Gap of an XYZ ferromagnet at its factorizing field on the anisotropic honeycomb lattice

Spins ½ sit on the anisotropic honeycomb lattice (each site has 2 zigzag bonds and 1 vertical bond). H sums a term h over the bonds: P + 2Q on zigzag bonds and 2P + 2Q on vertical bonds, where P projects on |↑↑⟩ − 2|↓↓⟩ and Q on the singlet. Bound the least nonzero level Δ in the limit of large tori.

All bounds are rounded outwards (lower ones down, upper ones up). The percentage width comes from the printed bounds.

In Pauli matrices, h = 3/4 − (7/10)XX′ − (3/10)YY′ − (1/4)ZZ′ − (3/20)(Z + Z′) on zigzag bonds and h = 1 − (9/10)XX′ − (1/10)YY′ − (3/10)(Z + Z′) on vertical bonds. The two uniform products of |↑⟩ ± (√2/2)|↓⟩ have zero energy, and overlap by 1/3 per site.

Upper bounds. Call one ground state's spin 0 and the orthogonal spin 1. Then h on zigzag bonds gives 01 the energy 7/5 and 11 the energy 1/5, with amplitude −3/5 for 01 ↔ 10 and −√2/5 for 01 ↔ 11; h on vertical bonds gives 01 the energy 9/5 and 11 the energy 2/5, with amplitude −1/5 for 01 ↔ 10 and −2√2/5 for 01 ↔ 11. Waves of a few flips become orthogonal to both ground states on large tori. One flip spread evenly over all sites costs 2 × 4/5 + 1 × 8/5 = 16/5. The normalized uniform waves of one flip, two on zigzag bonds and two on vertical bonds have the matrix [[16/5,−2√2/5,−4/5], [−2√2/5,33/5,0], [−4/5,0,6]], whose lowest level gives Δ ≤ 2.91. Bloch waves of all configurations within 1, 2, 3 moves of one flip (5, 17, 66 per cell, 0.05 s) give 2.91, 2.86, 2.85, and 87.0% of the best one's weight is on single flips. Allowing up to 5 moves gains nothing in the first 3 digits.

Lower bounds come from H² ≥ γH. In H², products of disjoint bonds are ≥ 0, and adjacent ones obey {h,h′} ≥ −c(h + h′), with c set by the worse parity sector of three spins:
vertical then zigzag, on ↓↑↑, ↑↓↑, ↑↑↓, ↓↓↓: h + h′ = [[6,−5,0,−2], [−5,10,−5,0], [0,−5,7,−4], [−2,0,−4,12]]/5, {h,h′} = [[10,−30,33,−26], [−30,50,−35,30], [33,−35,20,−36], [−26,30,−36,64]]/25, c = 0.5931 ≤ 0.594
zigzag then zigzag, on ↓↑↑, ↑↓↑, ↑↑↓, ↓↓↓: h + h′ = [[6,−5,0,−2], [−5,10,−5,0], [0,−5,6,−2], [−2,0,−2,8]]/5, {h,h′} = [[10,−30,29,−18], [−30,50,−30,20], [29,−30,10,−18], [−18,20,−18,32]]/25, c = 19/30
Also h ≤ h² ≤ 2h on zigzag bonds and h² = 2h on vertical bonds. So the weakest bonds, the zigzag ones, are left with γ = 1 − 2 × 19/30 − 2 × 0.594 ≈ −1.5, which proves nothing.

Knabe's argument squares the star of bonds at each site, which counts each adjacent pair once and each h² twice. The star of 3 has gap ≥ 0.996. Then each bond is left with γ = 0.996 + 0.996 − 2 ≈ −0.0080, which proves nothing.
The hexagons of bonds have gap ≥ 1.389. Square each instead, correct the count of h², and pay c for the adjacent pairs left over. Then each bond is left with γ = 2 × 1.389 − 2, and Δ ≥ 0.778.

A semidefinite program instead splits H² − γH, sharing out its nearby products and each P and Q among clusters so that every cluster's operator is ≥ 0:
clusters added | shapes so far | unknown weights | Δ ≥ | seconds
three connected sites | 2 | 6 | fails (≈ −0.56) | 0.01
a site with its neighbours and all their mutual bonds | 3 | 12 | 0.545 | 0.03
loops of 6 sites | 4 | 22 | 1.35 | 0.07
all connected sets of 4 | 9 | 55 | 1.40 | 0.09
all connected sets of 5 | 19 | 183 | 1.51 | 0.3
Without the products of disjoint bonds, the last row would give 0.582.

So 1.51 ≤ Δ ≤ 2.85, a width of 47% of the upper bound.